Bosons with pair hopping on the square lattice at filling 1

Each site of the infinite square lattice holds any number of bosons, n = b†b. A site has 4 neighbours.
H = −Σ_⟨ij⟩ K_ij + Σ u_i, with K_ij = b_i†b_j + b_i†²b_j² + h.c. and u = 15n(n − 1).
Bound e, the lowest energy per site at mean density ⟨n⟩ = 1.

Bounds and percentage ranges are rounded outwards (lower ends down, upper ends up). Gaps and other percentages come from the printed numbers.

Anderson's bound writes H as a sum of overlapping cluster Hamiltonians h, each at least its lowest level. A chemical potential handles the density: replacing u by v = u − 1.4n shifts e by −1.4. Each h conserves N = Σ n, so small N can be diagonalized (levels at or near the minimum are rounded down, to certified floors). For the tail of large N, h is bounded by a sum of one-site floors, since K_ij ≤ κ_i + κ_j with κ = n².
A bond has h = −K₁₂ + ¼(v₁ + v₂). On |1, 1⟩, |2, 0⟩ (symmetrized) it is [−0.7, −2; −2, 4.8]. For N = 0…2 the lowest levels are 0, −1.3501, −1.3504. For whole n the floor is 2.75n² − 4.1n ≥ 5n − 7.2 on each end, so h ≥ 5N − 14.4, which is at least 0.6 from N = 3 on. So e ≥ 1.4 + 2 × (−1.3504) ≥ −1.301.

For the star of bonds around a site, let h be 0.75u − 9.29n at the centre, plus the mean of 0.25u − 0.53n − 2K over its 4 neighbours. For N = 0…8 the lowest levels are 0, −9.398, −9.801, −10.097, −10.267, −10.2728, −9.231, −7.97, −6.455, and none is below −4.619 from there to N = 11. For whole n the floor is 9.25n² − 20.54n ≥ n − 12.29 on the centre and 0.4375n² − 1.07n ≥ n − 2.39 on each of 4 tips, so h ≥ N − 21.85, which is at least −9.85 from N = 12 on. The stars add up to H with u replaced by u − 9.82n, so e ≥ 9.82 − 10.2728 ≥ −0.453.

Trial states bound e from above. The best Gutzwiller product of one-site states that was found has n = 1. On-site energy 0 and hopping 0 give e ≤ 0.000. Products of clusters of 2 sites, holding 1/4 of the bonds, give −0.071. Those of 4 sites, holding 1/2 of the bonds, give −0.145. A pair gas starts from n = 1 everywhere, with energy 0. Exciting a bond to (|2, 0⟩ + |0, 2⟩)/√2 costs Δ = 30, with matrix element τ = 2. Let ψ be the square root of a distribution that excites disjoint bonds with weight y² each, y = 0.065. As ψ ≥ 0 and no off-diagonal element of H is positive, other hops can be dropped, and a bond that is excited with probability w adds at most w(Δ − 2τ/y). The monomer–dimer recursion gives w ≥ 0.004104. With 2 bonds per site that adds at most −0.258, so e ≤ −0.258.

In the table, a cluster's bonds first have equal weights within a class, each with its share of its ends. Then each u, n and bond gets its own weight. The chemical potential is optimized for every entry. Sectors up to the listed N are certified one by one, on symmetric states, which hold the lowest level by Perron–Frobenius. A double star is a bond and every bond that touches it. 'With all neighbours' adds every adjacent site, and all bonds among them. An asterisk means that the tail's floor is reached, so a higher N could do better. Gaps from the reweighted bounds to −0.258 are relative to T = 0.505, the size of the retained hopping energy in the pair gas.
clusters | sites | N ≤ | states in the largest sector | e ≥ (equal) | e ≥ (reweighted) | gap | seconds
bonds | 2 | 24 | 13 | −1.301 | −1.301 | 207% | 0.06
4-rings | 4 | 8 | 29 | −0.678 | −0.678 | 83% | 0.03
stars | 5 | 11 | 121 | −0.542 | −0.453 | 39% | 0.2
two 4-rings on one bond | 6 | 13 | 2184 | −0.550 | −0.480 | 44% | 0.8
double stars | 8 | 22 | 44658 | −0.493 | −0.383* | 25% | 30
bonds with all neighbours | 8 | 17 | 88605 | −0.482 | −0.379* | 24% | 59

For the bonds with all neighbours, leaving the weights of n, of u or of the bonds unoptimized gives −0.434, −0.467 or −0.458. With all weights free, also making equivalent sites agree on every P(n) up to n = 4 gives −0.376. Thus −0.376 ≤ e ≤ −0.258, and the Gutzwiller bound is too high by 51% to 75% of T.

With the hopping scaled by s, using reweighted stars (the Gutzwiller bound stays at 0):
s | e ≥
1/4 | −0.019
1/2 | −0.083 (limited by the tail)
3/4 | −0.215
5/4 | −0.860
As e is concave in s, the true hopping energy at s = 1 is at least (−0.86 + 0.258)/0.25 = −2.408 and at most (−0.258 + 0.083)/0.5 = −0.35.